NH₄¹⁰⁺ as a trigonal bipyramid: a lower bound from the local energy of a combination of Slater functions

An electron moves around these fixed nuclei, with positions (x, y, z) in bohr:
  1: charge 7 at (0.004, 0, 0)
  2: charge 1 at (−0.429, 0.25, 0)
  3: charge 1 at (−0.429, −0.25, 0)
  4: charge 1 at (−0.285, 0, 0.41)
  5: charge 1 at (−0.285, 0, −0.41)
E is the ground-state energy. In atomic units, without the constant repulsion between the nuclei, H = −∇²/2 + V, where V is the sum over the nuclei of −(charge)/(distance from the nucleus). Write Δ for ∇².
A variational calculation with many Gaussians gives E ≈ −32.570 (computed). The task is to prove a lower bound without a basis set.

Terms that are alike share a coefficient, and are written as sums:
  Σ is over all the nuclei
  Σ_A is over nucleus 1
  Σ_B is over nuclei 2 and 3
  Σ_K is over the pairs (1, 2) and (1, 3), 0.50 apart
  Σ_L is over the pairs (1, 4) and (1, 5), 0.50 apart
  Σ_M is over the pair (2, 3), 0.50 apart
  Σ_N is over the pairs (2, 4), (2, 5), (3, 4) and (3, 5), 0.50 apart
Inside a sum, a is the electron's distance from the first nucleus and b from the second. So |∇a| = 1 and Δa = 2/a, and c = ∇a·∇b is the cosine of the angle between the directions to the two nuclei. Also r² = x² + y² + z².

For a positive function P, which may have cusps but no kink across a surface, the local energy of φ = P is
  W = Hφ/φ = V − ΔP/(2P).
For any state ψ, integration by parts gives ⟨ψ|H − W|ψ⟩ = ∫|∇ψ − ψ∇φ/φ|²/2 ≥ 0, so E ≥ inf W (Barta's inequality). If P is a linear combination of fixed functions, W ≥ a given bound is one linear constraint on the coefficients for each point, so the best bound comes from linear programs, and needs no integrals. Only a few constraints are active. Adding a multiple of f to P changes W at the rate ((V − W)f − Δf/2)/P. The sum of these rates, weighted by the active constraints' Lagrange multipliers, is the rate at which the best bound starts to change, so it gives the coefficient's sign. The exception is an f that outgrows P far away, as a negative coefficient would then make P negative. Limits are for ε → 0⁺. Where W diverges, the constraint is that its leading coefficient is not negative, and the rates are those of that coefficient. The rates use the printed coefficients. Multipliers and optimized values are only computed. The multipliers add up to 1, apart from those where W diverges, and negligible ones are left out. “Proved” means that P > 0 and W ≥ the bound were verified for all configurations by interval arithmetic on boxes, with 1/r as a coordinate far away, and with each pole bounded through its coefficient. Proved bounds are rounded down, and the gaps and their percentages come from the bounds and E as printed.

Far away, W tends to −k²/2 if P falls off as exp(−kr), so the bound can only approach E if k ≤ √(−2E) ≈ 8.07. Start with equal orbitals on all the nuclei, P = Σ(exp(−7.2a)). At a nucleus, W has a pole with coefficient 7.2/P minus the charge. For one nucleus of each kind:
  nucleus 1: P ≈ 1.109, coefficient −0.508
  nucleus 2: P ≈ 1.109, coefficient 5.492
  nucleus 4: P ≈ 1.084, coefficient 5.642
A negative pole leaves W unbounded below, so this gives no bound.

Each new term comes from a scan of simple ones, with exponents and constants sized from the variational calculation. Every candidate in turn is added, with all the coefficients roughly optimized, and is set aside if that fails or makes them very large. One of the rest is picked by how close its bound comes to the computed E, with a penalty for a long formula. The other candidates shown are sampled afterwards, favouring those that gain, but leaving out any that beat it or nearly tie. Pairs of the candidates shown are tried too, though some may be skipped. A pair is kept only if it looks clearly better than those tried that include the term picked and have no tiny coefficient. The search also tries dropping a term that it added earlier. These tries are reported only when they are adopted.

Round 1. About 140 candidates are tried for a term βf, including these:
  f = Σ_K((a² − b²) exp(−10a)), Δf = Σ_K((−60a + 20b²/a + 100a² − 100b² + 40bc) exp(−10a)).
  f = y² exp(−10√(0.03 + r²)), Δf = (2 + 100r²y²/(0.03 + r²) + 10r²y²/((0.03 + r²)√(0.03 + r²)) − 70y²/√(0.03 + r²)) exp(−10√(0.03 + r²)).
  f = Σ_L(exp(−3.6a − 3.6b)), Δf = Σ_L((−7.2/a − 7.2/b + 25.92(1 + c)) exp(−3.6a − 3.6b)).
  f = Σ_M(exp(−3.6a − 3.6b)), Δf = Σ_M((−7.2/a − 7.2/b + 25.92(1 + c)) exp(−3.6a − 3.6b)).
  f = Σ_L(exp(−7.2a)/(0.5 + b)), Δf = Σ_L((−14.4/(a(0.5 + b)) + 51.84/(0.5 + b) − 2/(b(0.5 + b)²) + 14.4c/(0.5 + b)² + 2/(0.5 + b)³) exp(−7.2a)).
  f = Σ_K((a + b) exp(−3.6a − 3.6b)), Δf = Σ_K((2/a − 7.2(a + b)/a + 2/b − 7.2(a + b)/b − 14.4(1 + c) + 25.92(1 + c)(a + b)) exp(−3.6a − 3.6b)). It outgrows P far away, so β ≥ 0.
  f = Σ_L((a − b) exp(−7.2a)), Δf = Σ_L((2/a − 14.4(a − b)/a − 2/b + 14.4(c − 1) + 51.84(a − b)) exp(−7.2a)).
With all the coefficients optimized again:
  f | best β | bound
  Σ_K((a² − b²) exp(−10a)) | −0.41 | −51
  y² exp(−10√(0.03 + r²)) | no bound
  Σ_L(exp(−3.6a − 3.6b)) | −0.50 | −50
  Σ_M(exp(−3.6a − 3.6b)) | no bound
  Σ_L(exp(−7.2a)/(0.5 + b)) | 5.0 | −37
  Σ_K((a + b) exp(−3.6a − 3.6b)) | no bound
  Σ_L((a − b) exp(−7.2a)) | −0.30 | −47
Keep Σ_L(exp(−7.2a)/(0.5 + b)), so that P = Σ(exp(−7.2a)) + β Σ_L(exp(−7.2a)/(0.5 + b)).
With β = 5, E ≥ −36.6 is proved, which leaves a gap of 4.0 to the computed E.
At the optimum, the active constraint is:
  (1) (−0.31, 0, 0), 0.28 from nuclei 2 and 3: multiplier 1

Round 2. About 140 candidates are tried for a term γf, including these:
  f = Σ_K(exp(−7.2a − 3.6b)), Δf = Σ_K((−14.4/a − 7.2/b + 12.96(5 + 4c)) exp(−7.2a − 3.6b)).
  f = Σ_N((a − b)² exp(−3.6a − 3.6b)), Δf = Σ_N((4(a − b)/a − 7.2(a − b)²/a − 4(a − b)/b − 7.2(a − b)²/b + 4(1 − c) + 25.92(1 + c)(a − b)²) exp(−3.6a − 3.6b)).
  f = Σ_N(exp(−5.76a − 1.44b)), Δf = Σ_N((−11.52/a − 2.88/b + 2.0736(17 + 8c)) exp(−5.76a − 1.44b)).
  f = Σ_B(exp(−10a)), Δf = Σ_B((100 − 20/a) exp(−10a)).
  f = Σ_M(exp(−3.6a − 3.6b)).
With all the coefficients optimized again:
  f | rate at (1) | best γ | bound
  Σ_K(exp(−7.2a − 3.6b)) | 0.80 | 1.2 | −35.7
  Σ_N((a − b)² exp(−3.6a − 3.6b)) | −0.32 | −9.1 | −35.1
  Σ_N(exp(−5.76a − 1.44b)) | 2.5 | 3.4 | −35.4
  Σ_B(exp(−10a)) | −0.91 | −0.66 | −35.8
  Σ_M(exp(−3.6a − 3.6b)) | 2.0 | 19 | −35.5
Keep Σ_N((a − b)² exp(−3.6a − 3.6b)), so that P = Σ(exp(−7.2a)) + β Σ_L(exp(−7.2a)/(0.5 + b)) + γ Σ_N((a − b)² exp(−3.6a − 3.6b)).
With γ = −9 and β = 3, E ≥ −35.2 is proved, which leaves a gap of 2.6.
At the optimum, the active constraints are:
  (1) (0.13, 0, 0), 0.13 from nucleus 1: multiplier 0.95
  (2) (−0.23, 0.27, 0), 0.20 from nucleus 2: multiplier 0.05

Round 3. About 140 candidates are tried for a term δf, including these:
  f = Σ_N(exp(−5.76a − 1.44b)).
  f = Σ_K(exp(−3.6a − 3.6b)/(a + b)), Δf = Σ_K((−7.2/(a(a + b)) − 7.2/(b(a + b)) + 25.92(1 + c)/(a + b) − 2/(a(a + b)²) − 2/(b(a + b)²) + 14.4(1 + c)/(a + b)² + 4(1 + c)/(a + b)³) exp(−3.6a − 3.6b)).
  f = Σ_L(exp(−7.2a)/(0.2 + b)), Δf = Σ_L((−14.4/(a(0.2 + b)) + 51.84/(0.2 + b) − 2/(b(0.2 + b)²) + 14.4c/(0.2 + b)² + 2/(0.2 + b)³) exp(−7.2a)).
  f = Σ_L(exp(−3.6a − 3.6b)/(a + b)), Δf = Σ_L((−7.2/(a(a + b)) − 7.2/(b(a + b)) + 25.92(1 + c)/(a + b) − 2/(a(a + b)²) − 2/(b(a + b)²) + 14.4(1 + c)/(a + b)² + 4(1 + c)/(a + b)³) exp(−3.6a − 3.6b)).
  f = Σ_B(a exp(−20a)), Δf = Σ_B((2/a − 80 + 400a) exp(−20a)).
With all the coefficients optimized again:
  f | rates at (1), (2) | weighted sum | best δ | bound
  Σ_N(exp(−5.76a − 1.44b)) | −0.72, 7.2 | −0.32 | no gain (meaning under about 1% of what is left to gain)
  Σ_K(exp(−3.6a − 3.6b)/(a + b)) | −2.1, 11 | −1.4 | −0.037 | −35.07
  Σ_L(exp(−7.2a)/(0.2 + b)) | −0.72, −1.2 | −0.74 | −1.1 | −34.39
  Σ_L(exp(−3.6a − 3.6b)/(a + b)) | −2.0, −0.73 | −1.9 | −0.18 | −34.63
  Σ_B(a exp(−20a)) | −0.00036, −0.11 | −0.0058 | no gain
Keep Σ_L(exp(−7.2a)/(0.2 + b)), so that P = Σ(exp(−7.2a)) + β Σ_L(exp(−7.2a)/(0.5 + b)) + γ Σ_N((a − b)² exp(−3.6a − 3.6b)) + δ Σ_L(exp(−7.2a)/(0.2 + b)).
With δ = −1, γ = −9.5 and β = 3.5, E ≥ −34.4 is proved, which leaves a gap of 1.8.
At the optimum, the active constraints are:
  (1) (−0.14, 0.2, 0), 0.25 from nucleus 1: multiplier 0.97
  (2) (−0.21, 0, 0.35), 0.096 from nucleus 4: multiplier 0.03

Round 4. So far k = 7.2. Try other values in P = Σ(exp(−ka)) + β Σ_L(exp(−ka)/(0.5 + b)) + γ Σ_N((a − b)² exp(−0.5ka − 0.5kb)) + δ Σ_L(exp(−ka)/(0.2 + b)), optimizing the coefficients for each:
  k = 5.8: no bound
  k = 6.4: no bound
  k = 7: set aside (meaning that the optimization failed, or made a coefficient far larger)
  k = 7.2: −34.39
  k = 7.5: −35.38
  k = 8: −37.48
So k stays at 7.2.

Round 5. About 140 candidates are tried for a term ηf, including these:
  f = Σ_B(a² exp(−7.2a)), Δf = Σ_B((6 − 43.2a + 51.84a²) exp(−7.2a)). It outgrows P far away, so η ≥ 0.
  f = Σ_A(a² exp(−7.2a)), Δf = Σ_A((6 − 43.2a + 51.84a²) exp(−7.2a)). It outgrows P far away, so η ≥ 0.
  f = Σ_K(exp(−3.6a − 3.6b)), Δf = Σ_K((−7.2/a − 7.2/b + 25.92(1 + c)) exp(−3.6a − 3.6b)).
  f = Σ_M(ab exp(−5a − 5b)), Δf = Σ_M((2a/b + 2b/a − 10a(2 + c) − 10b(2 + c) + 2c + 50ab(1 + c)) exp(−5a − 5b)).
With all the coefficients optimized again:
  f | rates at (1), (2) | weighted sum | best η | bound
  Σ_B(a² exp(−7.2a)) | 0.096, 0.22 | 0.10 | 5.4 | −34.20
  Σ_A(a² exp(−7.2a)) | 0.087, 0.19 | 0.090 | 2.5 | −34.28
  Σ_K(exp(−3.6a − 3.6b)) | 2.7, −0.055 | 2.6 | 0.35 | −33.96
  Σ_M(ab exp(−5a − 5b)) | 0.017, 0.021 | 0.017 | 110 | −34.00
Keep Σ_K(exp(−3.6a − 3.6b)), so that P = Σ(exp(−7.2a)) + β Σ_L(exp(−7.2a)/(0.5 + b)) + γ Σ_N((a − b)² exp(−3.6a − 3.6b)) + δ Σ_L(exp(−7.2a)/(0.2 + b)) + η Σ_K(exp(−3.6a − 3.6b)).
With η = 0.4, δ = −2.7, γ = −6 and β = 8.3, E ≥ −33.97 is proved, which leaves a gap of 1.4.

In all, P = Σ(exp(−7.2a)) + 8.3 Σ_L(exp(−7.2a)/(0.5 + b)) − 6 Σ_N((a − b)² exp(−3.6a − 3.6b)) − 2.7 Σ_L(exp(−7.2a)/(0.2 + b)) + 0.4 Σ_K(exp(−3.6a − 3.6b))
gives E ≥ −33.97. The gap is 4.3% of the binding energy, −E.